Shooting with a truncated series for a Coulomb-plus-quadratic potential in two dimensions

(a) A particle in two dimensions has H = −∇² + V with V = 9r² − 16/r (ħ²/2m = 1). E₀ is its lowest energy. Enclose E₀ with a few terms of a Taylor series.
(b) E₀ is its lowest energy with angular momentum ℓ = 1. The rest is as in (a).
(c) E₀ is its lowest energy with angular momentum ℓ = 2. The rest is as in (a).

(a) The ground state has no node, so work among radial states. Here ∇²ψ = ψ″ + ψ′/r, with weight r.

Solve (H − E)Pφ = 0 by a series P = Σcₙrⁿ with c₀ = 1, and cut it off, leaving (H − E)Pφ = Rφ. If P > 0 and R ≥ 0, Barta's inequality gives E₀ ≥ E. If R ≤ 0 up to a first zero of P, then Pφ cut off there is a trial state, and E₀ ≤ E.

With E = −256 and φ = e^(−16r), n²cₙ = (32n − 32)cₙ₋₁ + 9cₙ₋₄. So c₁ = 0 and c₂ = 0/4 = 0. Stopping there,
  P = 1 > 0
  R = 9r² ≥ 0
so E₀ ≥ −256.

With E = −2559/10 and φ = e^(−16r), n²cₙ = (32n − 32)cₙ₋₁ − (1/10)cₙ₋₂ + 9cₙ₋₄. So c₁ = 0, c₂ = (−1/10)/4 = −1/40 and c₃ = (−8/5)/9 = −8/45. Stopping there,
  P(2) = 1 − 1/10 − 64/45 < 0
  −R = 8r⁵/5 + 9r⁴/40 − 4r³/225 + 9677r²/1200 = (8/5)r³(r + 9/128)² + r²(9677/1200 − 11837r/460800) ≥ 0 up to r = 2
so E₀ ≤ −2559/10 = −255.9.

So −256.000 ≤ E₀ ≤ −255.900, a gap of 0.039% of the kinetic energy (256). Numerically (uncertified) E₀ ≈ −255.9473. On the same scale the lower bound misses it by 0.021%, and the upper by 0.018%.

(b) Writing ψ = re^(iθ)f(r) makes f a radial function in 4 dimensions, with ∇²f = f″ + 3f′/r and weight r³.

With E = −28 and φ = e^(−13r/2), n(n + 2)cₙ = (13n − 19/2)cₙ₋₁ − (57/4)cₙ₋₂ + 9cₙ₋₄. So c₁ = (7/2)/3 = 7/6 and c₂ = (77/4 − 57/4)/8 = 5/8. Stopping there,
  P = 5r²/8 + 7r/6 + 1 > 0
  R = 45r⁴/8 + 21r³/2 + 3r²/32 + 29r/16 ≥ 0
so E₀ ≥ −28.

With E = −136/5 and φ = e^(−5r), n(n + 2)cₙ = (10n − 11)cₙ₋₁ + (11/5)cₙ₋₂ + 9cₙ₋₄. So c₁ = (−1)/3 = −1/3, c₂ = (−3 + 11/5)/8 = −1/10, c₃ = (−19/10 − 11/15)/15 = −79/450 and c₄ = (−2291/450 − 11/50 + 9)/24 = 83/540. Stopping there,
  P = 83r⁴/540 − 79r³/450 − r²/10 − r/3 + 1 = (r − 3/2)²(83r²/540 + 257r/900 + 493/1200) + 77r/300 + 121/1600 > 0
  R = 83r⁶/60 − 79r⁵/50 − 1517r⁴/2700 + 11737r³/4500 = r³(r − 4/3)²(83r/60 + 11737/8000) + 46207r⁵/72000 + 8021r⁴/9000 ≥ 0
so E₀ ≥ −136/5 = −27.2.

With E = −269/10 and φ = e^(−11r/2), n(n + 2)cₙ = (11n − 21/2)cₙ₋₁ − (67/20)cₙ₋₂ + 9cₙ₋₄. So c₁ = (1/2)/3 = 1/6, c₂ = (23/12 − 67/20)/8 = −43/240 and c₃ = (−129/32 − 67/120)/15 = −2203/7200. Stopping there,
  P(2) = 1 + 1/3 − 43/60 − 2203/900 < 0
  −R = 2203r⁵/800 + 129r⁴/80 − 363601r³/144000 + 4679r²/7200 = r²(r − 1/3)²(2203r/800 + 1469/600) + r²(r − 3/5)² + 179r³/144000 + 77r²/4320 ≥ 0 up to r = 2
so E₀ ≤ −269/10 = −26.9.

So −27.20 ≤ E₀ ≤ −26.90, a gap of 0.96% of the kinetic energy (31.1). Numerically (uncertified) E₀ ≈ −26.971. On the same scale the lower bounds −28.00 and −27.20 miss it by 3.3% and 0.74%, and the upper by 0.23%.

(c) Writing ψ = r²e^(2iθ)f(r) makes f a radial function in 6 dimensions, with ∇²f = f″ + 5f′/r and weight r⁵.

With E = −6 and φ = e^(−3r), n(n + 4)cₙ = (6n − 7)cₙ₋₁ − 3cₙ₋₂ + 9cₙ₋₄. So c₁ = (−1)/5 = −1/5, c₂ = (−1 − 3)/12 = −1/3, c₃ = (−11/3 + 3/5)/21 = −46/315 and c₄ = (−782/315 + 1 + 9)/32 = 74/315. Stopping there,
  P = 74r⁴/315 − 46r³/315 − r²/3 − r/5 + 1 = (r − 3/2)²(74r²/315 + 68r/135 + 4/9) + 52r³/945 + 43r²/210 > 0
  R = 74r⁶/35 − 46r⁵/35 − 389r⁴/105 + 1273r³/315 = r³(r − 1)²(74r/35 + 102/35) + r⁴/105 + 71r³/63 ≥ 0
so E₀ ≥ −6.

With E = −3 and φ = e^(−9r/2), n(n + 4)cₙ = (9n − 5/2)cₙ₋₁ − (69/4)cₙ₋₂ + 9cₙ₋₄. So c₁ = (13/2)/5 = 13/10, c₂ = (403/20 − 69/4)/12 = 29/120 and c₃ = (1421/240 − 897/40)/21 = −3961/5040. Stopping there,
  P(2) = 1 + 13/5 + 29/30 − 3961/630 < 0
  −R = 3961r⁵/560 − 87r⁴/40 − 169727r³/6720 + 13543r²/630 = r²(r − 4/3)²(3961r/560 + 577/840) + 16r²(r − 9/8)² + r³/6720 + 97r²/3780 ≥ 0 up to r = 2
so E₀ ≤ −3.

So −6.0 ≤ E₀ ≤ −3.0, a gap of 16% of the kinetic energy (18.3). Numerically (uncertified) E₀ ≈ −4.24. On the same scale the lower bound misses it by 9.6%, and the upper by 6.8%.